Band minimum with Rashba spin–orbit coupling, in a hexagonal lattice with plane group p6mm

A spin-½ particle in the infinite plane has H = p² + p₁σy − p₂σx + V, where p₁ and p₂ are the components of −i∇ along ∇x and across it (on the side of ∇y), and

V = −0.3 C₁
C₁ = cos x + cos y + cos(x − y)

The coordinates are the phases bᵢ·r of the cell's reciprocal basis, so ∇² = ∂x² + ∂x∂y + ∂y², with energies in units of ħ²b₁²/2m. Reciprocal vectors G = (h, j) have integer entries, and |G|² = h² + hj + j². Bound its least energy E₁ over all Bloch vectors.

Bounds are rounded outwards (lower ones down, upper ones up), and squared distances are rounded up. Percentages come from the printed numbers.

Term by term, V ≥ v = −(0.3×3) = −0.9. First bound E₀, the least energy of p² + V, whose eigenfunction is positive and so fully symmetric.

function | t = p² | mean square
f₁ = 1 | 0 | 1
f₂ = cos x + cos y + cos(x − y) | 1 | 3/2
f₃ = cos(2x − y) + cos(x − 2y) + cos(x + y) | 3 | 3/2
f₄ = cos 2x + cos 2y + cos(2x − 2y) | 4 | 3/2

C₁f₁ = f₂
Vf₁ = −0.3 f₂
C₁f₂ = (3/2) f₁ + f₂ + f₃ + (1/2) f₄
Vf₂ = −0.45 f₁ − 0.3 f₂ − 0.3 f₃ − 0.15 f₄

Orthogonal to f₁ and f₂, p² + V ≥ t + v ≥ 3 − 0.9 = 2.1. So E = −0.165 is a lower bound if the Schur complement of p² + V − E on f₁ and f₂ is nonnegative. Each other function lowers that by at most the product of its couplings over t + v − E, which leaves [[a, b], [b, c]], with
a = 0.165
c = 1.2975 − 0.135/2.265 − 0.03375/3.265 ≥ 1.2275
b = −0.45
As a > 0 and ac ≥ b², E₀ ≥ −0.165. From above, f₁ + u f₂ has energy (−0.9 u + 1.05 u²)/(1 + 1.5 u²), and u = 0.35 gives E₀ ≤ −0.157. More functions give −0.1633 ≤ E₀ ≤ −0.1632.

Without V the least energy is min [p² − |p|] = −0.25, so E₁ ≥ −1.150. Multiplying the minimizing spinor plane wave by that eigenfunction gives E₁ ≤ E₀ − 0.25 ≤ −0.413. Completing squares, H = (p₁ + 0.5σy)² + (p₂ − 0.5σx)² − 0.5 + V. A gauge field, even a matrix one, can't bring the kinetic energy below that of the spinor's modulus, so this diamagnetic inequality gives E₁ ≥ E₀ − 0.5 ≥ −0.664. Or give a share s of p² to the spin terms and the rest to V, and add the two parts' least energies. These rows include the best of s = 0.1, 0.2, …, 0.9:

s | spin part ≥ | lattice part ≥ | E₁ ≥
0.4 | −0.625 | −0.266 | −0.891
0.6 | −0.417 | −0.359 | −0.776
0.8 | −0.313 | −0.503 | −0.816

V's symmetries, with the spin turned to match, and time reversal leave 1/12 of the zone, a triangle with corners Γ = (0, 0), M = (1/2, 0) and K = (1/3, 1/3). Keep 74 spinor waves, and use H ≥ p² − |p| − 0.9 on the rest, with |p| ≥ |G| − max |k|, in a Schur complement at energy 0.4, to get a lower matrix. Cut the domain into cells, and let μ be the lower matrix's least eigenvalue at k, which is at most the lowest band there. For any point c, μ − |k − c|² is concave in k, so its least value at the corners bounds the whole cell. With rounded entries, eight triangles give E₁ ≥ −0.526:

corners | μ there | c | squared distance to c | least difference
Γ, (1/4, 0), (1/6, 1/6) | −0.459, −0.490, −0.496 | (0.13, 0.11) | 0.044, 0.014, 0.007 | −0.504
(1/6, 1/6), (1/3, 1/12), (1/4, 1/4) | −0.496, −0.507, −0.512 | (0.28, 0.19) | 0.017, 0.009, 0.003 | −0.516
(1/4, 0), M, (1/6, 1/6) | −0.490, −0.511, −0.496 | (0.36, 0.07) | 0.025, 0.015, 0.029 | −0.526
(1/4, 1/4), (1/3, 1/12), (1/3, 5/24) | −0.512, −0.507, −0.514 | (0.31, 0.19) | 0.004, 0.010, 0.002 | −0.517
(1/4, 1/4), (1/3, 5/24), K | −0.512, −0.514, −0.517 | (0.31, 0.3) | 0.010, 0.007, 0.003 | −0.522
(1/3, 1/12), (5/12, 1/6), (1/3, 5/24) | −0.507, −0.514, −0.514 | (0.38, 0.15) | 0.010, 0.003, 0.003 | −0.517
(1/3, 1/12), M, (5/12, 1/6) | −0.507, −0.511, −0.514 | (0.43, 0.1) | 0.012, 0.008, 0.004 | −0.519
(1/3, 5/24), (5/12, 1/6), K | −0.514, −0.514, −0.517 | (0.37, 0.26) | 0.006, 0.007, 0.005 | −0.522

Ritz's value at K gives E₁ ≤ −0.516312. The slack is the distance to the best upper bound, as a share of E₀ − E₁ ≈ 0.353. Now bisect the worst cell repeatedly, each half keeping its parent's bound if that is better. Here the corner values and distances aren't rounded.

method | E₁ ≥ | slack | time
diamagnetic | −0.664 | 42% | –
sharing, s = 0.6 | −0.776 | 74% | –
one triangle | −0.574 | 16% | 6 ms
eight triangles | −0.5244 | 2.3% | 73 ms
30 triangles | −0.516347 | 0.0099% | 0.3 s

So −0.516347 ≤ E₁ ≤ −0.516312. At Γ the band is at least −0.459, so the minimum isn't there. The spin terms gain between 1.41 and 1.42 times what they do without V. At other couplings:

spin–orbit terms times | E₀ − E₁ | without V | a near-best k
0.5 | [0.086, 0.087] | 0.063 | (0.15, 0.15)
1 | [0.353, 0.354] | 0.250 | (0.33, 0.33)
1.5 | [0.744, 0.745] | 0.563 | (0.15, 0.15)